# Bounds from the two-particle reduced Hamiltonian: one C–H σ bond and two unpaired electrons of triplet meta-benzyne with its C5–H9 bond stretched to 1.90 Å

Triplet meta-benzyne (C₆H₄, SMILES [c]1c[c]ccc1, with its heavy atoms numbered from the left), with its C5–H9 bond stretched from 1.08 to 1.90 Å. We keep 4 electrons in 4 localized ROHF/6-31G orbitals of the triplet, and freeze the other 36. Filled in the mean field: 1 = σ(C5–H9). Half filled: 2 = sp(C1), 3 = sp(C3). Empty: 4 = σ*(C5–H9).

H = Σ h_pq E_pq + ½ Σ (pq|rs) (E_pq E_rs − δ_qr E_ps), where E_pq = a†_p↑ a_q↑ + a†_p↓ a_q↓. It is defined by these rounded integrals, in units of 10 millihartree, with h_pq = h_qp and (pq|rs) = (qp|rs) = (rs|pq). Any others are zero.
h11 = −124, h22 = −96, h33 = −96, h44 = −96, h12 = −1, h13 = −1, h14 = −6, h23 = −3, h24 = −2, h34 = −2
(11|11) = 48, (11|22) = 16, (11|33) = 16, (11|44) = 49, (22|22) = 60, (22|33) = 19, (22|44) = 17, (33|33) = 60, (33|44) = 17, (44|44) = 53
(14|14) = 16
(11|12) = −2, (11|13) = −2, (11|14) = 1, (11|24) = 2, (11|34) = 2, (22|12) = 3, (22|14) = 3, (22|24) = −3, (22|34) = −1, (33|13) = 3, (33|14) = 3, (33|24) = −1, (33|34) = −3, (44|12) = −2, (44|13) = −2, (44|14) = 2, (44|24) = 2, (44|34) = 2
(12|14) = 1, (13|14) = 1, (14|24) = −1, (14|34) = −1

Proved bounds are rounded outwards, and the gaps between them come from the printed numbers. Means, estimates and other approximate numbers below are rounded one at a time, so a list of them can miss its exact total in the last digit, and one that shows as zero may just be small. The bounds and gains that are used to compare choices come from unrounded coefficients, so a proof with rounded ones can differ from them. Choices that are combined are tuned again together, so their gains do not simply add.

The aim is to bound the lowest energy E of 4 electrons from below, with a proof that diagonalizes only a two-particle matrix.

## A trial state

H is small enough to diagonalize numerically, so we use the ground state and its energy to choose a short trial state, allowing up to nine configurations and 36 determinants in all. For an upper bound, mix these configurations, where |2↑↓0⟩ means a†_1↑ a†_1↓ a†_2↑ a†_3↓ acting on the vacuum, and so on:
φ1 = |2↑↓0⟩ − |2↓↑0⟩
φ2 = |0↑↓2⟩ − |0↓↑2⟩
φ3 = |2200⟩ + |2020⟩
φ4 = |0202⟩ + |0022⟩
The determinant |2↑↓0⟩ has the energy −2·124 − 96 − 96 + 48 + 2·16 + 2·16 + 19 = −309. By the Slater–Condon rules, the lower triangle of ⟨φi|H + 309|φj⟩ is
φ1: 0
φ2: 32, 130
φ3: −12, 0, 82
φ4: 0, −12, 32, 212
Take ψ = 20 φ1 − 5 φ2 + 3 φ3 − φ4. Then ⟨ψ|H + 309|ψ⟩ = −3952 and ⟨ψ|ψ⟩ = 870, so E ≤ −309 − 3952/870 ≤ −313.54.

## Putting every pair in the lowest pair state

Each of N particles belongs to N − 1 pairs, so H is the sum over all pairs of M/(N − 1), where M = h(1) + h(2) + (N − 1) v(1, 2) is Coleman's reduced Hamiltonian for two particles, and v is the repulsion. If M's lowest eigenvalue is m, then M − m is a sum of projectors on pair states, each of which contributes the square of an operator that removes a pair. There are N(N − 1)/2 pairs, so E ≥ N m/2.

Write s12 for the singlet pair state of orbitals 1 and 2, t12 for their triplets, and so on. The diagonal of M is 2 h_pp + (N − 1)(pp|pp) for s_pp, and h_pp + h_qq + (N − 1)((pp|qq) ± (pq|pq)) for s_pq and t_pq. All eigenvalues below include the off-diagonal elements too, and were bounded in exact arithmetic.

With N = 4 electrons, the diagonal is
s11 −104, s12 −172, s13 −172, s14 −25, s22 −12, s23 −135, s24 −141, s33 −12, s34 −141, s44 −33
t12 −172, t13 −172, t14 −121, t23 −135, t24 −141, t34 −141
Its lowest singlet and triplet eigenvalues are at least −180 and −175.31, so E ≥ −2·180 = −360.

The same can be done with the 4 holes. The completely filled state has the energy −99. Holes repel each other as electrons do, and their one-particle matrix is minus the Fock matrix of that state, h′_pq = −h_pq − Σ_r (2 (pq|rr) − (pr|rq)):
h′11 = −70, h′22 = −68, h′33 = −68, h′44 = −107, h′12 = 3, h′13 = 3, h′14 = −9, h′23 = 3, h′24 = 2, h′34 = 2

With N = 4 holes, the diagonal is
s11 4, s12 −90, s13 −90, s14 18, s22 44, s23 −79, s24 −124, s33 44, s34 −124, s44 −55
t12 −90, t13 −90, t14 −78, t23 −79, t24 −124, t34 −124
Its lowest singlet and triplet eigenvalues are at least −127.61 and −127.05, so E ≥ −99 − 2·127.61 = −354.22.

Holes do better, so go on with holes. The bound is still about 40.7 below the upper bound.

## Limits on how the pairs can be distributed

From now on let s12 and t12 also stand for the mean numbers of hole pairs in those states, and n1 for the mean number of holes in orbital 1. Counting pairs gives 3 n1 = 2 s11 + Σ_q (s1q + t1q), over q ≠ 1. The bound lets all 6 pairs sit in one state, which fermions can't do. None of these quantities can be negative:
- 3 − Σ s, summed over all singlet states, which is half the excess of the total spin squared over its least value.
- 1 − n_p + s_pp, 2 − n_p − n_q + 2 s_pq and 6 − 3 n_p − 3 n_q + 2 t_pq, from squaring the operators that add a pair of holes (the D condition).
- n_p − 2 s_pp, n_p + s_pq − t_pq and 3 n_p − 3 s_pq − t_pq, from squaring the operators that flip a spin in p, or move a particle from p to q without or with a spin matrix (the G condition).
Subtracting any positive multiples of them from H only lowers it, and changes only the diagonal of M and a constant. Subtracting x s_pq or x t_pq lowers that element by 3x, and subtracting x n_p lowers each element by x for each of its particles in p.

Optimizing all 45 quantities together shows that they could raise the bound to about −331.49 (computed, not proved), and we look for a short proof that comes close to that. We add a few quantities at a time, and stop when the rest would close little of the gap to the upper bound.

## Round 1

The bound so far would be reached by about these numbers of pairs, after sharing out any under 0.1 among the rest:
s24 = 3, s34 = 3
They imply n ≈ (0.00, 1.00, 1.00, 2.00), against (0.12, 1.00, 1.00, 1.88) in ψ. By itself a quantity can help only if it is negative for these numbers, and it can be used most heavily if it is nearly zero in ψ. Each table has a selection of the quantities not yet subtracted. Of those that are clearly negative, it has up to seven that are most negative compared with their effect on M, and any with Σ s. Of those that are clearly positive, it has the one that is smallest in ψ. The last column is what each quantity would add alone, with the best multiples (computed, not proved).

| quantity | for these numbers | in ψ | gain |
| --- | --- | --- | --- |
| 3 − Σ s | −3.00 | 0.00 | 0.6 |
| 1 − n4 + s44 | −1.00 | 0.06 | 9.8 |
| n4 − 2 s44 | 2.00 | 0.00 | 0.0 |
| 6 − 3 n2 − 3 n4 + 2 t24 | −3.00 | 0.18 | 0.5 |
| 3 n2 − 3 s24 − t24 | −6.00 | 0.18 | 1.1 |
| 3 n4 − 3 s24 − t24 | −3.00 | 2.82 | 0.1 |
| 6 − 3 n3 − 3 n4 + 2 t34 | −3.00 | 0.18 | 0.5 |
| 3 n3 − 3 s34 − t34 | −6.00 | 0.18 | 1.1 |

Optimizing these together, and leaving out those that add little, leads us to subtract
19.7(1 − n4 + s44) + 2.8(3 n2 − 3 s24 − t24) + 2.8(3 n3 − 3 s34 − t34)

This leaves the constant 19.7 to pay, and the diagonal of M becomes
s11 4, s12 −98.4, s13 −98.4, s14 37.7, s22 27.2, s23 −95.8, s24 −87.5, s33 27.2, s34 −87.5, s44 −74.7
t12 −98.4, t13 −98.4, t14 −58.3, t23 −95.8, t24 −104.3, t34 −104.3
Its lowest singlet and triplet eigenvalues are at least −107.53 and −107.53, so E ≥ −99 − 2·107.53 − 19.7 = −333.76.

## Where the slack is

As we saw, all the quantities together give about −331.49. They only change the diagonal of M. The full D, Q and G conditions, whose squares also mix different orbitals, would give about −313.81 with the same limit on the spin (both computed, not proved).

The lower bound is at most 20.22 below the upper bound. Evaluating each nonnegative part in ψ shows where that slack lies.

| part | slack |
| --- | --- |
| 19.7(1 − n4 + s44) | 1.18 |
| 2.8(3 n2 − 3 s24 − t24) | 0.50 |
| 2.8(3 n3 − 3 s34 − t34) | 0.50 |
| the pairs above the lowest eigenvalue of M | 18.04 |

## Result

So −333.76 ≤ E ≤ −313.54 is proved for this Hamiltonian. The window is 20.22 wide (about 202 millihartree). Diagonalizing in floating point gives E ≈ −313.78, which isn't part of the proof.

# The same method for one N–H σ bond and one N–O σ bond of the cation [CH2+]ONOC with its N–H8 bond stretched to 1.35 Å

The cation C₂H₆NO₂⁺ (SMILES [CH2+]ONOC, with its heavy atoms numbered from the left), with its N–H8 bond stretched from 1.02 to 1.35 Å. We keep 4 electrons in 4 localized RHF/6-31G* orbitals, and freeze the other 36. Filled in the mean field: 1 = σ(O2–N), 2 = σ(N–H8). Empty: 3 = σ*(O2–N), 4 = σ*(N–H8).

H = Σ h_pq E_pq + ½ Σ (pq|rs) (E_pq E_rs − δ_qr E_ps), where E_pq = a†_p↑ a_q↑ + a†_p↓ a_q↓. It is defined by these rounded integrals, in units of 10 millihartree, with h_pq = h_qp and (pq|rs) = (qp|rs) = (rs|pq). Any others are zero.
h11 = −300, h22 = −248, h33 = −194, h44 = −171, h12 = −20, h13 = 10, h14 = 1, h23 = 8, h24 = −30, h34 = 7
(11|11) = 85, (11|22) = 43, (11|33) = 72, (11|44) = 38, (22|22) = 68, (22|33) = 50, (22|44) = 60, (33|33) = 73, (33|44) = 44, (44|44) = 61
(12|12) = 2, (13|13) = 19, (14|14) = 2, (23|23) = 3, (24|24) = 17, (34|34) = 2
(11|12) = 4, (11|13) = 8, (11|14) = −4, (11|23) = −4, (11|24) = 11, (11|34) = −3, (22|12) = 1, (22|13) = −10, (22|14) = 3, (22|24) = 9, (22|34) = 1, (33|12) = 3, (33|13) = −2, (33|14) = −3, (33|23) = −2, (33|24) = 15, (33|34) = −1, (44|13) = −8, (44|14) = 3, (44|34) = 1
(12|13) = −1, (12|14) = 1, (12|23) = −2, (12|24) = 2, (12|34) = −1, (13|14) = −2, (13|24) = −5, (13|34) = −2, (14|23) = −1, (14|24) = −1, (14|34) = −1, (23|34) = 2

The aim is to bound the lowest energy E of 4 electrons from below, with a proof that diagonalizes only a two-particle matrix.

## A trial state

H is small enough to diagonalize numerically, so we use the ground state and its energy to choose a short trial state, allowing up to nine configurations and 36 determinants in all. For an upper bound, mix these configurations, where |↑↓02⟩ means a†_1↑ a†_2↓ a†_4↑ a†_4↓ acting on the vacuum, and so on:
φ1 = |2200⟩
φ2 = |2002⟩
φ3 = |0220⟩
φ4 = |↑↑↓↓⟩ + |↑↓↑↓⟩ − 2|↑↓↓↑⟩ − 2|↓↑↑↓⟩ + |↓↑↓↑⟩ + |↓↓↑↑⟩
φ5 = |↑↓02⟩ − |↓↑02⟩
φ6 = |0022⟩
φ7 = |02↑↓⟩ − |02↓↑⟩
The determinant |2200⟩ has the energy −2·300 − 2·248 + 85 + 68 + 4·43 − 2·2 = −775. By the Slater–Condon rules, the lower triangle of ⟨φi|H + 775|φj⟩ is
φ1: 0
φ2: 17, 127
φ3: 19, 0, 226
φ4: 30, 24, 24, 2208
φ5: 2, −30, 0, 36, 336
φ6: 0, 19, 17, 30, 0, 351
φ7: −4, 0, 16, −90, 6, 0, 456
Take ψ = 100 φ1 − 13 φ2 − 8 φ3 − φ4 − 2 φ5 + φ6 + φ7. Then ⟨ψ|H + 775|ψ⟩ = −43248 and ⟨ψ|ψ⟩ = 10256, so E ≤ −775 − 43248/10256 ≤ −779.21.

## Putting every pair in the lowest pair state

All eigenvalues below include the off-diagonal elements too, and were bounded in exact arithmetic.

With N = 4 electrons, the diagonal is
s11 −345, s12 −413, s13 −221, s14 −351, s22 −292, s23 −283, s24 −188, s33 −169, s34 −227, s44 −159
t12 −425, t13 −335, t14 −363, t23 −301, t24 −290, t34 −239
Its lowest singlet and triplet eigenvalues are at least −426.38 and −427.46, so E ≥ −2·427.46 = −854.92.

The same can be done with the 4 holes. The completely filled state has the energy −401. Holes repel each other as electrons do, and their one-particle matrix is minus the Fock matrix of that state, h′_pq = −h_pq − Σ_r (2 (pq|rr) − (pr|rq)):
h′11 = −68, h′22 = −104, h′33 = −187, h′44 = −153, h′12 = 8, h′13 = 17, h′23 = 1, h′24 = −28, h′34 = −5

With N = 4 holes, the diagonal is
s11 119, s12 −37, s13 18, s14 −101, s22 −4, s23 −132, s24 −26, s33 −155, s34 −202, s44 −123
t12 −49, t13 −96, t14 −113, t23 −150, t24 −128, t34 −214
Its lowest singlet and triplet eigenvalues are at least −213.25 and −216.78, so E ≥ −401 − 2·216.78 = −834.56.

Holes do better, so go on with holes. The bound is still about 55.4 below the upper bound.

## Limits on how the pairs can be distributed

From now on let s12 and t12 also stand for the mean numbers of hole pairs in those states, and n1 for the mean number of holes in orbital 1. Counting pairs gives 3 n1 = 2 s11 + Σ_q (s1q + t1q), over q ≠ 1. None of these quantities can be negative:
- 3 − Σ s, summed over all singlet states, which is half the excess of the total spin squared over its least value.
- 1 − n_p + s_pp, 2 − n_p − n_q + 2 s_pq and 6 − 3 n_p − 3 n_q + 2 t_pq, from squaring the operators that add a pair of holes (the D condition).
- n_p − 2 s_pp, n_p + s_pq − t_pq and 3 n_p − 3 s_pq − t_pq, from squaring the operators that flip a spin in p, or move a particle from p to q without or with a spin matrix (the G condition).
Subtracting x s_pq or x t_pq lowers that element by 3x, and subtracting x n_p lowers each element by x for each of its particles in p.

Optimizing all 45 quantities together shows that they could raise the bound to about −802.47 (computed, not proved), and we look for a short proof that comes close to that.

## Round 1

The bound so far would be reached by about these numbers of pairs, after sharing out any under 0.1 among the rest:
t23 = 0.16, t34 = 5.84
They imply n ≈ (0.00, 0.05, 2.00, 1.95), against (0.02, 0.04, 1.99, 1.96) in ψ. The last column is what each quantity would add alone, with the best multiples (computed, not proved).

| quantity | for these numbers | in ψ | gain |
| --- | --- | --- | --- |
| 3 − Σ s | 3.00 | 0.00 | 0.0 |
| 1 − n3 + s33 | −1.00 | 0.01 | 17.4 |
| 1 − n4 + s44 | −0.95 | 0.02 | 30.1 |
| 2 − n2 − n3 + 2 s23 | −0.05 | 0.01 | 0.3 |
| n2 + s23 − t23 | −0.11 | 0.00 | 0.6 |
| 2 − n3 − n4 + 2 s34 | −1.95 | 0.00 | 1.3 |
| n3 + s34 − t34 | −3.84 | 0.04 | 2.4 |
| n4 + s34 − t34 | −3.89 | 0.01 | 2.5 |

Optimizing these together, and leaving out those that add little, leads us to subtract
2.3(1 − n3 + s33) + 34.1(1 − n4 + s44)

This leaves the constant 36.4 to pay, and the diagonal of M becomes
s11 119, s12 −37, s13 20.3, s14 −66.9, s22 −4, s23 −129.7, s24 8.1, s33 −157.3, s34 −165.6, s44 −157.1
t12 −49, t13 −93.7, t14 −78.9, t23 −147.7, t24 −93.9, t34 −177.6
Its lowest singlet and triplet eigenvalues are at least −183.17 and −182.53, so E ≥ −401 − 2·183.17 − 36.4 = −803.74.

## Where the slack is

As we saw, all the quantities together give about −802.47. They only change the diagonal of M. The full D, Q and G conditions, whose squares also mix different orbitals, would give about −779.50 with the same limit on the spin (both computed, not proved).

The lower bound is at most 24.53 below the upper bound.

| part | slack |
| --- | --- |
| 2.3(1 − n3 + s33) | 0.01 |
| 34.1(1 − n4 + s44) | 0.59 |
| the pairs above the lowest eigenvalue of M | 23.92 |
| rounding of the total and of the rows above | 0.01 |

## Result

So −803.74 ≤ E ≤ −779.21 is proved for this Hamiltonian. The window is 24.53 wide (about 245 millihartree). Diagonalizing in floating point gives E ≈ −779.40, which isn't part of the proof.

# The same method for 5 electrons in 5 orbitals of the radical C[CH][SiH3]

The radical C₂H₇Si (SMILES C[CH][SiH3], with its heavy atoms numbered from the left). Bond lengths in Å: C1–H5 1.10; Si–H10 1.47. We keep 5 electrons in 5 localized ROHF/cc-pVDZ orbitals of the doublet, and freeze the other 28. Filled in the mean field: 1 = σ(C1–H5), 2 = σ(Si–H10). Half filled: 3 = p(C2). Empty: 4 = σ*(Si–H10), 5 = σ*(C1–H5).

H = Σ h_pq E_pq + ½ Σ (pq|rs) (E_pq E_rs − δ_qr E_ps), where E_pq = a†_p↑ a_q↑ + a†_p↓ a_q↓. It is defined by these rounded integrals, in units of 10 millihartree, with h_pq = h_qp and (pq|rs) = (qp|rs) = (rs|pq). Any others are zero.
h11 = −189, h22 = −164, h33 = −130, h44 = −95, h55 = −102, h15 = −5, h23 = 1, h24 = 5, h34 = 1, h35 = 3, h45 = 1
(11|11) = 68, (11|22) = 15, (11|33) = 27, (11|44) = 15, (11|55) = 62, (22|22) = 59, (22|33) = 21, (22|44) = 48, (22|55) = 15, (33|33) = 50, (33|44) = 24, (33|55) = 27, (44|44) = 45, (44|55) = 15, (55|55) = 62
(13|13) = 1, (15|15) = 15, (23|23) = 1, (24|24) = 11, (34|34) = 2, (35|35) = 1
(11|13) = 5, (11|14) = 1, (11|23) = −1, (11|34) = 2, (11|35) = −3, (22|13) = −1, (22|15) = 1, (22|23) = 3, (22|24) = −8, (22|34) = −3, (22|35) = 1, (33|13) = −3, (33|14) = −1, (33|15) = 3, (33|23) = −2, (33|24) = 2, (33|34) = 5, (33|35) = 3, (44|13) = −1, (44|15) = 1, (44|23) = 2, (44|24) = −5, (44|34) = −3, (44|35) = 1, (55|13) = 5, (55|14) = 1, (55|23) = −1, (55|24) = 1, (55|34) = 2, (55|35) = −3
(13|15) = −1, (13|35) = −1, (15|35) = 2, (23|24) = −2, (23|34) = −1, (24|34) = 1

The aim is to bound the lowest energy E of 5 electrons from below, with a proof that diagonalizes only a two-particle matrix.

## A trial state

H is small enough to diagonalize numerically, so we use the ground state and its energy to choose a short trial state, allowing up to nine configurations and 36 determinants in all. For an upper bound, mix these configurations, where |22↑00⟩ means a†_1↑ a†_1↓ a†_2↑ a†_2↓ a†_3↑ acting on the vacuum, and so on:
φ1 = |22↑00⟩
φ2 = |02↑02⟩
φ3 = |20↑20⟩
φ4 = |202↑0⟩
The determinant |22↑00⟩ has the energy −2·189 − 2·164 − 130 + 68 + 59 + 4·15 + 2·27 + 2·21 − 1 − 1 = −555. By the Slater–Condon rules, the lower triangle of ⟨φi|H + 555|φj⟩ is
φ1: 0
φ2: 15, 168
φ3: 11, 0, 129
φ4: 2, 0, −7, 122
Take ψ = 50 φ1 − 4 φ2 − 4 φ3 − φ4. Then ⟨ψ|H + 555|ψ⟩ = −5782 and ⟨ψ|ψ⟩ = 2533, so E ≤ −555 − 5782/2533 ≤ −557.28.

## Putting every pair in the lowest pair state

All eigenvalues below include the off-diagonal elements too, and were bounded in exact arithmetic.

With N = 5 electrons, the diagonal is
s11 −106, s12 −293, s13 −207, s14 −224, s15 17, s22 −92, s23 −206, s24 −23, s25 −206, s33 −60, s34 −121, s35 −120, s44 −10, s45 −137, s55 44
t12 −293, t13 −215, t14 −224, t15 −103, t23 −214, t24 −111, t25 −206, t34 −137, t35 −128, t45 −137
Its lowest singlet and triplet eigenvalues are at least −293.73 and −293.75, so E ≥ −2.5·293.75 = −734.375.

The same can be done with the 5 holes. The completely filled state has the energy −62. Holes repel each other as electrons do, and their one-particle matrix is minus the Fock matrix of that state, h′_pq = −h_pq − Σ_r (2 (pq|rr) − (pr|rq)):
h′11 = −101, h′22 = −81, h′33 = −113, h′44 = −141, h′55 = −182, h′13 = −6, h′14 = −1, h′15 = −6, h′23 = −1, h′24 = 1, h′34 = −7, h′35 = −2, h′45 = −1

With N = 5 holes, the diagonal is
s11 70, s12 −122, s13 −102, s14 −182, s15 25, s22 74, s23 −106, s24 14, s25 −203, s33 −26, s34 −150, s35 −183, s44 −102, s45 −263, s55 −116
t12 −122, t13 −110, t14 −182, t15 −95, t23 −114, t24 −74, t25 −203, t34 −166, t35 −191, t45 −263
Its lowest singlet and triplet eigenvalues are at least −263.56 and −263.58, so E ≥ −62 − 2.5·263.58 = −720.95.

Holes do better, so go on with holes. The bound is still about 163.7 below the upper bound.

## Limits on how the pairs can be distributed

From now on let s12 and t12 also stand for the mean numbers of hole pairs in those states, and n1 for the mean number of holes in orbital 1. Counting pairs gives 4 n1 = 2 s11 + Σ_q (s1q + t1q), over q ≠ 1. The bound lets all 10 pairs sit in one state, which fermions can't do. None of these quantities can be negative:
- 4 − Σ s, summed over all singlet states, which is half the excess of the total spin squared over its least value.
- 1 − n_p + s_pp, 2 − n_p − n_q + 2 s_pq and 6 − 3 n_p − 3 n_q + 2 t_pq, from squaring the operators that add a pair of holes (the D condition).
- n_p − 2 s_pp, n_p + s_pq − t_pq and 3 n_p − 3 s_pq − t_pq, from squaring the operators that flip a spin in p, or move a particle from p to q without or with a spin matrix (the G condition).
Subtracting x s_pq or x t_pq lowers that element by 4x, and subtracting x n_p lowers each element by x for each of its particles in p.

Optimizing all 71 quantities together shows that they could raise the bound to about −588.10 (computed, not proved), and we look for a short proof that comes close to that.

## Round 1

The bound so far would be reached by about these numbers of pairs, after sharing out any under 0.1 among the rest:
t45 = 10
They imply n ≈ (0.00, 0.00, 0.00, 2.50, 2.50), against (0.01, 0.01, 1.00, 1.99, 1.99) in ψ. That puts more than two holes in orbitals 4 and 5. The last column is what each quantity would add alone, with the best multiples (computed, not proved).

| quantity | for these numbers | in ψ | gain |
| --- | --- | --- | --- |
| 4 − Σ s | 4.00 | 0.00 | 0.0 |
| 1 − n4 + s44 | −1.50 | 0.01 | 68.5 |
| 1 − n5 + s55 | −1.50 | 0.01 | 62.7 |
| 2 − n4 − n5 + 2 s45 | −3.00 | 0.00 | 0.0 |
| n4 + s45 − t45 | −7.50 | 0.01 | 0.0 |
| 3 n4 − 3 s45 − t45 | −2.50 | 0.04 | 44.2 |
| n5 + s45 − t45 | −7.50 | 0.01 | 0.0 |
| 3 n5 − 3 s45 − t45 | −2.50 | 0.04 | 26.5 |

Optimizing these together, and leaving out those that add little, leads us to subtract
6.9(4 − Σ s) + 25.2(1 − n4 + s44) + 35.2(1 − n5 + s55) + 7(n4 + s45 − t45) + 3.5(3 n4 − 3 s45 − t45)

This leaves the constant 88 to pay, and the diagonal of M becomes
s11 97.6, s12 −94.4, s13 −74.4, s14 −146.7, s15 87.8, s22 101.6, s23 −78.4, s24 49.3, s25 −140.2, s33 1.6, s34 −114.7, s35 −120.2, s44 −159.8, s45 −178.5, s55 −158.8
t12 −122, t13 −110, t14 −174.3, t15 −59.8, t23 −114, t24 −66.3, t25 −167.8, t34 −158.3, t35 −155.8, t45 −178.1
Its lowest singlet and triplet eigenvalues are at least −181.11 and −181.16, so E ≥ −62 − 2.5·181.16 − 88 = −602.9.

## Round 2

The bound so far would be reached by about these numbers of pairs, after sharing out any under 0.1 among the rest:
s34 = 0.26, s44 = 1.48, s45 = 1.26, s55 = 0.85, t14 = 1.54, t25 = 0.66, t34 = 0.18, t45 = 3.77
They imply n ≈ (0.39, 0.17, 0.11, 2.49, 1.85).

| quantity | for these numbers | in ψ | gain |
| --- | --- | --- | --- |
| n1 − 2 s11 | 0.39 | 0.00 | 0.0 |
| 2 − n1 − n4 + 2 s14 | −0.88 | 0.01 | 1.0 |
| n1 + s14 − t14 | −1.16 | 0.00 | 2.7 |
| 6 − 3 n1 − 3 n5 + 2 t15 | −0.70 | 0.00 | 2.1 |
| 6 − 3 n2 − 3 n4 + 2 t24 | −1.97 | 0.00 | 7.4 |
| 6 − 3 n3 − 3 n4 + 2 t34 | −1.45 | 0.02 | 2.6 |
| n5 + s45 − t45 | −0.66 | 0.01 | 2.5 |
| 3 n5 − 3 s45 − t45 | −2.01 | 0.04 | 2.5 |

Optimizing these together with the ones subtracted earlier, and leaving out those that add little, leads us to subtract, in all,
4.9(4 − Σ s) + 30.6(1 − n4 + s44) + 37.3(1 − n5 + s55) + 13.6(6 − 3 n1 − 3 n5 + 2 t15) + 10.1(6 − 3 n2 − 3 n4 + 2 t24) + 2.7(n4 + s45 − t45)

This leaves the constant 229.7 to pay, and the diagonal of M becomes
s11 171.2, s12 −31.3, s13 −41.6, s14 −63.4, s15 163.5, s22 154.2, s23 −56.1, s24 122.1, s25 −75, s33 −6.4, s34 −72.2, s35 −85.3, s44 −88.4, s45 −117.9, s55 −89.4
t12 −50.9, t13 −69.2, t14 −83, t15 −84.9, t23 −83.7, t24 −66.3, t25 −94.6, t34 −107.8, t35 −112.9, t45 −115.9
Its lowest singlet and triplet eigenvalues are at least −119.25 and −119.26, so E ≥ −62 − 2.5·119.26 − 229.7 = −589.85.

## Where the slack is

As we saw, all the quantities together give about −588.10. They only change the diagonal of M. The full D, Q and G conditions, whose squares also mix different orbitals, would give about −557.53 with the same limit on the spin (both computed, not proved).

The lower bound is at most 32.57 below the upper bound.

| part | slack |
| --- | --- |
| 4.9(4 − Σ s) | 0.00 |
| 30.6(1 − n4 + s44) | 0.19 |
| 37.3(1 − n5 + s55) | 0.24 |
| 13.6(6 − 3 n1 − 3 n5 + 2 t15) | 0.00 |
| 10.1(6 − 3 n2 − 3 n4 + 2 t24) | 0.00 |
| 2.7(n4 + s45 − t45) | 0.03 |
| the pairs above the lowest eigenvalue of M | 32.10 |
| rounding of the total and of the rows above | 0.01 |

## Result

So −589.85 ≤ E ≤ −557.28 is proved for this Hamiltonian. The window is 32.57 wide (about 326 millihartree). Diagonalizing in floating point gives E ≈ −557.48, which isn't part of the proof.